The ground-state spin of Fe₁₃ as a ring of 13 with second-neighbour bonds

All 13 sites are Fe³⁺ (s = 5/2). H = Σ J Sᵢ·Sⱼ over 26 bonds (model values, cm⁻¹):
J = 20 on 1–2, 1–13, 2–3, 3–4, 4–5, 5–6, 6–7, 7–8, 8–9, 9–10, 10–11, 11–12, 12–13
J = 10 on 1–3, 1–12, 2–4, 2–13, 3–5, 4–6, 5–7, 6–8, 7–9, 8–10, 9–11, 10–12, 11–13
Without diagonalizing, which total spin from 1/2 to 65/2 has the least energy E(S)? M is the total Sᶻ.

Bounds are rounded outwards (lower ones down, upper ones up). Differences and the percentage come from the printed bounds.

Lieb–Mattis fails on the loop 1–2–3–1, with its 3 antiferromagnetic bonds. A best collinear state turns 2, 3, 6, 9, 12 down and frustrates 1–13, 2–3, 4–5, 5–7, 7–8, 8–10, 10–11, 11–13, for an energy −2437.5 + 2×812.5 = −812.5 and |M| = 15/2. Others tie with it at |M| = 5/2. A matrix-product state certifies E(1/2) ≤ −1393. Any sector with a lower bound above that is out.

Split H − 75M into solvable pieces and their symmetry images, whose minima add up to a lower bound. S(A) sums the spins on the sites A. M′ is a piece's own M:
  5 S(1,2,3)² − 25M′ is least at spin 3/2: 5×3.75 − 25×(3/2) = −18.75 [13 images]
Bonds in several pieces get their full J: 2×10 = 20 on 1–2 (and bonds equivalent by symmetry). The pieces' fields total 3×25 = 75 on every site. Subtract the squares' s(s+1) terms, 1706.25. The sum is −13×18.75 − 1706.25 = −1950, so at M = S, E(S) ≥ −1950 + 75S. That reaches −1393 at S ≈ 7.43, and excludes S ≥ 15/2.

A moment bound minimizes ⟨H⟩ requiring only ⟨O†O⟩ ≥ 0 for spin polynomials O of a given degree (at degree 3, scalars and vectors on connected sites), and that S² acts as S(S+1) in the moments used. Optimality adds two facts about a sector's lowest state: ⟨[H, Sᵢ·Sⱼ×Sₖ]⟩ = 0, and ⟨[O, [H, O]]⟩ ≥ 0 for O = Σ c Sᵢ·Sⱼ. Certified bounds on E(S) (costs are for S = 1/2), with a dash where one wasn't run:
S | multiplets | degree 1 (6 moments, <0.1 s) ≥ | degree 2 (153, 0.2 s) ≥ | + optimality (153, 0.4 s) ≥ | + degree 3 (915, 2 s) ≥ | trial ≤
1/2 | 2.1×10⁷ | −1655.6 | −1432.0 | −1426.8 | −1409.9 | −1393.0
3/2 | 4.0×10⁷ | −1645.3 | −1421.8 | −1416.8 | −1400.4 | −1381.3
5/2 | 5.6×10⁷ | −1628.2 | −1404.7 | −1399.9 | −1383.5 | –
7/2 | 6.9×10⁷ | −1604.2 | −1380.5 | – | – | –
9/2 | 7.7×10⁷ | −1573.3 | −1349.3 | – | – | –
11/2 | 8.1×10⁷ | −1535.6 | −1310.9 | – | – | –
13/2 | 8.0×10⁷ | −1491.0 | −1265.2 | – | – | –
The spins not listed are already excluded.

Degree 1 removes none; degree 2 removes S = 7/2 to 13/2; optimality removes none; degree 3 removes S = 5/2. E(1/2) is enclosed to 16.9 cm⁻¹ (1.2% of 1393). The bounds don't decide between S = 1/2 and 3/2. The trial energy for S = 3/2 is 11.7 cm⁻¹ above that for 1/2, and E(3/2) is enclosed to 19.1. The collinear 5/2 and 15/2 are ruled out.

Uncertified, symmetrized ⟨Sᵢ·Sⱼ⟩ at S = 1/2 in the last relaxation (trial state in brackets), for one bond of each symmetry class: −4.50 (−5.36) on 1–2, −1.84 (−0.004) on 1–3.